Testing the pair occupations of four fermion modes

Let pᵢ = ⟨nᵢ⟩ and pᵢⱼ = ⟨nᵢnⱼ⟩, in percent. Does any state, with any mixture of particle numbers, have these values?
  (a) p₁ = 30, p₂ = 35, p₃ = 80, p₄ = 70, p₁₂ = 20, p₁₃ = 30, p₁₄ = 25, p₂₃ = 20, p₂₄ = 15, p₃₄ = 55
  (b) p₁ = 38, p₂ = 38, p₃ = 62, p₄ = 34, p₁₂ = 10, p₁₃ = 18, p₁₄ = 6, p₂₃ = 16, p₂₄ = 4, p₃₄ = 14
  (c) p₁ = 45, p₂ = 40, p₃ = 60, p₄ = 30, p₁₂ = 25, p₁₃ = 25, p₁₄ = 5, p₂₃ = 5, p₂₄ = 0, p₃₄ = 15
  (d) p₁ = 62, p₂ = 22, p₃ = 50, p₄ = 28, p₁₂ = 8, p₁₃ = 26, p₁₄ = 28, p₂₃ = 0, p₂₄ = 8, p₃₄ = 12

(a) A two-body density matrix must obey the N-representability conditions D, G and Q. Their diagonal parts say that a pair's four outcomes have nonnegative probabilities, pᵢⱼ, pᵢ − pᵢⱼ, pⱼ − pᵢⱼ and 100 − pᵢ − pⱼ + pᵢⱼ:
modes | both | first only | second only | neither
1 2 | 20 | 10 | 15 | 55
1 3 | 30 | 0 | 50 | 20
1 4 | 25 | 5 | 45 | 25
2 3 | 20 | 15 | 60 | 5
2 4 | 15 | 20 | 55 | 10
3 4 | 55 | 25 | 15 | 5
For three modes, the unknown ⟨nᵢnⱼnₖ⟩ cancels between opposite outcomes. All three agree with probability 100 − pᵢ − pⱼ − pₖ + pᵢⱼ + pᵢₖ + pⱼₖ (the T1 condition), and i alone differs with pᵢ − pᵢⱼ − pᵢₖ + pⱼₖ (T2):
modes | agree | each alone differs
1 2 3 | 25 | 0, 25, 50
1 2 4 | 25 | 0, 25, 50
1 3 4 | 30 | 30, 20, 20
2 3 4 | 5 | 55, 20, 20

All pass. But X = −n₁ + n₂ + n₃ + n₄ − 1 is a whole number, so X(X − 1)/2 ≥ 0. As n² = n, its mean in percent would be
  100 + 2p₁ − p₂ − p₃ − p₄ − p₁₂ − p₁₃ − p₁₄ + p₂₃ + p₂₄ + p₃₄ = 100 + 60 − 35 − 80 − 70 − 20 − 30 − 25 + 20 + 15 + 55 = −10,
so no state has these values.

(b) For pairs:
modes | both | first only | second only | neither
1 2 | 10 | 28 | 28 | 34
1 3 | 18 | 20 | 44 | 18
1 4 | 6 | 32 | 28 | 34
2 3 | 16 | 22 | 46 | 16
2 4 | 4 | 34 | 30 | 32
3 4 | 14 | 48 | 20 | 18
For triples:
modes | agree | each alone differs
1 2 3 | 6 | 26, 30, 38
1 2 4 | 10 | 26, 30, 34
1 3 4 | 4 | 28, 36, 32
2 3 4 | 0 | 32, 36, 32

All pass. But X = n₁ + n₂ + n₃ + n₄ − 1 is a whole number, so X(X − 1)/2 ≥ 0. Its mean in percent would be
  100 − p₁ − p₂ − p₃ − p₄ + p₁₂ + p₁₃ + p₁₄ + p₂₃ + p₂₄ + p₃₄ = 100 − 38 − 38 − 62 − 34 + 10 + 18 + 6 + 16 + 4 + 14 = −4,
so no state has these values.

(c) For pairs:
modes | both | first only | second only | neither
1 2 | 25 | 20 | 15 | 40
1 3 | 25 | 20 | 35 | 20
1 4 | 5 | 40 | 25 | 30
2 3 | 5 | 35 | 55 | 5
2 4 | 0 | 40 | 30 | 30
3 4 | 15 | 45 | 15 | 25
For triples:
modes | agree | each alone differs
1 2 3 | 10 | 0, 35, 55
1 2 4 | 15 | 15, 20, 50
1 3 4 | 10 | 30, 25, 35
2 3 4 | −10 | 50, 40, 20

The negative entry for modes 2, 3 and 4 rules them out. In another form, X = n₂ + n₃ + n₄ − 1 is a whole number, so X(X − 1)/2 ≥ 0. Its mean in percent would be
  100 − p₂ − p₃ − p₄ + p₂₃ + p₂₄ + p₃₄ = 100 − 40 − 60 − 30 + 5 + 15 = −10,
so no state has these values.

(d) For pairs:
modes | both | first only | second only | neither
1 2 | 8 | 54 | 14 | 24
1 3 | 26 | 36 | 24 | 14
1 4 | 28 | 34 | 0 | 38
2 3 | 0 | 22 | 50 | 28
2 4 | 8 | 14 | 20 | 58
3 4 | 12 | 38 | 16 | 34
For triples:
modes | agree | each alone differs
1 2 3 | 0 | 28, 40, 32
1 2 4 | 32 | 34, 34, 0
1 3 4 | 26 | 20, 40, 14
2 3 4 | 20 | 26, 46, 8

All pass, and a mixture of occupations has these values: 24% 0010, 14% 0100, 20% 1000, 8% 1001, 14% 1010, 12% 1011, 8% 1101.